Intermediate Hamiltonians for the Morse potential

In the continuum in three dimensions, H = −∇² + V(r) (ħ = 1, mass ½), with V(r) = 20(12e^(−2r) − 2e^(−r)). Bound the lowest level E with ℓ = 0 and with ℓ = 1, by splitting off a solvable Coulomb Hamiltonian H₀ and projecting the rest on N functions. Errors, in brackets, are relative to the binding energy.

Bounds are rounded outwards (lower ones down, upper ones up), and the Sturmians' κ and Z in the safe direction. Errors come from the printed numbers.

Write H = H₀ + W with W > 0. By Cauchy–Schwarz, W ≥ Σ|i⟩(B⁻¹)ᵢⱼ⟨j| for any N functions, where Bᵢⱼ = ⟨i|1/W|j⟩. Bazley takes H₀'s lowest eigenstates, so the levels are bounded below by those of an N×N matrix, but capped at the first level of H₀ that is left out. Ritz's upper bound uses ⟨i|W|j⟩ in place of B⁻¹. Integrals and eigenvalues are enclosed in interval arithmetic, and errors are measured from the middle of a validated node count's interval. The tables give that matrix's lowest eigenvalue, the cap, and the resulting bounds.

For ℓ = 0, −0.6257 < E < −0.6256. The base potential −4.7/r leaves W = 4.7/r − 40e^(−r) + 240e^(−2r). H₀'s levels begin −5.5225, −1.380625 and −2209/3600, and its first two reduced radial functions are r e^(−47r/20) and (1 − 47r/40)r e^(−47r/40). In the first, ⟨1/W⟩ ≈ 0.0408525, whose inverse 24.4783 replaces ⟨W⟩ ≈ 71.4679. For N = 2, with normalized functions, B ≈ [[0.0408525, −0.160430], [−0.160430, 2.68417]] and B⁻¹ ≈ [[31.9859, 1.91176], [1.91176, 0.486819]].
N | matrix's lowest | cap | lower | Ritz
1 | 18.96 | −1.380625 | −1.381 (121%) | 66.0 (10600%)
2 | −1.0268 | −2209/3600 | −1.027 (64%) | 1.06 (269%)
3 | −1.0267 | −2209/6400 | −1.027 (64%) | −0.290 (54%)
4 | −1.0258 | −0.2209 | −1.026 (64%) | −0.335 (46%)
6 | −1.0243 | −0.112704 | −1.025 (64%) | −0.366 (42%)
The cap sets the lower bound on E at N = 1.

The deeper base −11/r, tuned for N = 6, has the levels −30.25, −7.5625 and −121/36. In its lowest state, ⟨1/W⟩ ≈ 0.00704681, whose inverse 141.908 replaces ⟨W⟩ = 83088401/474552 ≈ 175.088. For N = 2, with normalized functions, B ≈ [[0.00704681, −0.00309078], [−0.00309078, 0.0595192]] and B⁻¹ ≈ [[145.216, 7.54092], [7.54092, 17.1929]].
N | matrix's lowest | cap | lower | Ritz
1 | 111.7 | −7.5625 | −7.57 (1110%) | 145 (23300%)
2 | 9.093 | −121/36 | −3.37 (439%) | 24.2 (3970%)
3 | −0.5297 | −121/64 | −1.90 (204%) | 0.346 (155%)
4 | −0.6437 | −1.21 | −1.210 (93%) | −0.526 (16%)
6 | −0.6472 | −121/196 | −0.648 (3.6%) | −0.564 (9.9%)
The cap sets the lower bound on E at N = 1, 2, 3 and 4.

Bound Coulomb states are not complete, but the Sturmians Sₙ, which are r e^(−κr) times Laguerre polynomials orthonormal in the weight 1/r, are. With a base −Z/r, they make H₀ + κ² diagonal, with entries 2κ(n + 1) − Z for n = 0, 1, …. Projecting W on Sₙ/r then proves E ≥ −κ² if that diagonal plus B⁻¹ is positive, and no omitted entry is negative. Any Z ≥ 4.4 keeps W positive, and Z is taken about as large as the omitted entries allow. The Ritz column uses its own κ, at which −κ² is its result. For N = 1, κ = 1.175 and Z = 4.7 give the entries −2.35 and 0, and B⁻¹ ≈ 8.77608 lifts the first to 6.4. For N = 2, κ = 0.895 and Z = 5.36 give the entries −3.57, −1.78 and 0.01. Then B ≈ [[0.1324132, −0.1666740], [−0.1666740, 0.3735942]], and the sum [[13.6554, 7.68487], [7.68487, 4.32520]] has determinant 0.0051.
N | κ | Z | lower | Sturmian Ritz | time
1 | 1.175 | 4.7 | −1.381 (121%) | none found | 0.1 s
2 | 0.895 | 5.36 | −0.802 (28%) | −0.330 (47%) | 0.3 s
3 | 0.832 | 6.6 | −0.693 (11%) | −0.332 (47%) | 0.6 s
4 | 0.811 | 8.1 | −0.658 (5.2%) | −0.515 (18%) | 0.7 s
6 | 0.7974 | 11.1 | −0.636 (1.7%) | −0.568 (9.2%) | 1.2 s
From below, six Sturmians beat the best result with six bound states.

For ℓ = 1, −0.4096 < E < −0.4095. With the base −4.7/r, H₀'s levels begin −1.380625, −2209/3600 and −2209/6400, and its first two reduced radial functions are r²e^(−47r/40) and (1 − 47r/120)r²e^(−47r/60). In the first, ⟨1/W⟩ ≈ 1.90042, whose inverse 0.526199 replaces ⟨W⟩ ≈ 7.00991. For N = 2, with normalized functions, B ≈ [[1.900423, −0.5510066], [−0.5510066, 1.552354]] and B⁻¹ ≈ [[0.586564, 0.208200], [0.208200, 0.718083]].
N | matrix's lowest | cap | lower | Ritz
1 | −0.8544 | −2209/3600 | −0.855 (109%) | 5.63 (1470%)
2 | −0.8400 | −2209/6400 | −0.840 (105%) | −0.216 (47%)
3 | −0.8264 | −0.2209 | −0.827 (102%) | −0.252 (38%)
4 | −0.8179 | −0.153403 | −0.818 (99.7%) | −0.269 (34%)
6 | −0.8089 | −0.0862891 | −0.809 (98%) | −0.283 (31%)

The deeper base −10/r, tuned for N = 6, has the levels −6.25, −25/9 and −25/16. In its lowest state, ⟨1/W⟩ ≈ 0.0554434, whose inverse 18.0364 replaces ⟨W⟩ = 670595675/16336404 ≈ 41.0492. For N = 2, with normalized functions, B ≈ [[0.0554434, −0.0625906], [−0.0625906, 0.369726]] and B⁻¹ ≈ [[22.2978, 3.77477], [3.77477, 3.34373]].
N | matrix's lowest | cap | lower | Ritz
1 | 11.79 | −25/9 | −2.78 (579%) | 34.8 (8600%)
2 | −0.3054 | −25/16 | −1.57 (283%) | 0.86 (310%)
3 | −0.4276 | −1 | −1.000 (144%) | −0.316 (23%)
4 | −0.4306 | −25/36 | −0.695 (70%) | −0.335 (18%)
6 | −0.4315 | −25/64 | −0.432 (5.5%) | −0.355 (13%)
The cap sets the lower bound on E at N = 1, 2, 3 and 4.

With Sturmians, the entries are 2κ(n + 2) − Z. For N = 1, κ = 0.808 and Z = 4.84 give the entries −1.608 and 0.008, and B⁻¹ ≈ 1.608077 lifts the first to 0.000077. For N = 2, κ = 0.714 and Z = 5.7 give the entries −2.844, −1.416 and 0.012. Then B ≈ [[0.3468659, −0.04722441], [−0.04722441, 0.1805193]], and the sum [[0.145431, 0.782044], [0.782044, 4.32816]] has determinant 0.018.
N | κ | Z | lower | Sturmian Ritz | time
1 | 0.808 | 4.84 | −0.653 (59%) | none found | 0.2 s
2 | 0.714 | 5.7 | −0.510 (25%) | none found | 0.4 s
3 | 0.681 | 6.7 | −0.464 (13%) | −0.088 (79%) | 0.7 s
4 | 0.665 | 7.9 | −0.443 (8.2%) | −0.329 (20%) | 0.9 s
6 | 0.6487 | 10.3 | −0.421 (2.8%) | −0.343 (16%) | 1.3 s
From below, six Sturmians beat the best result with six bound states.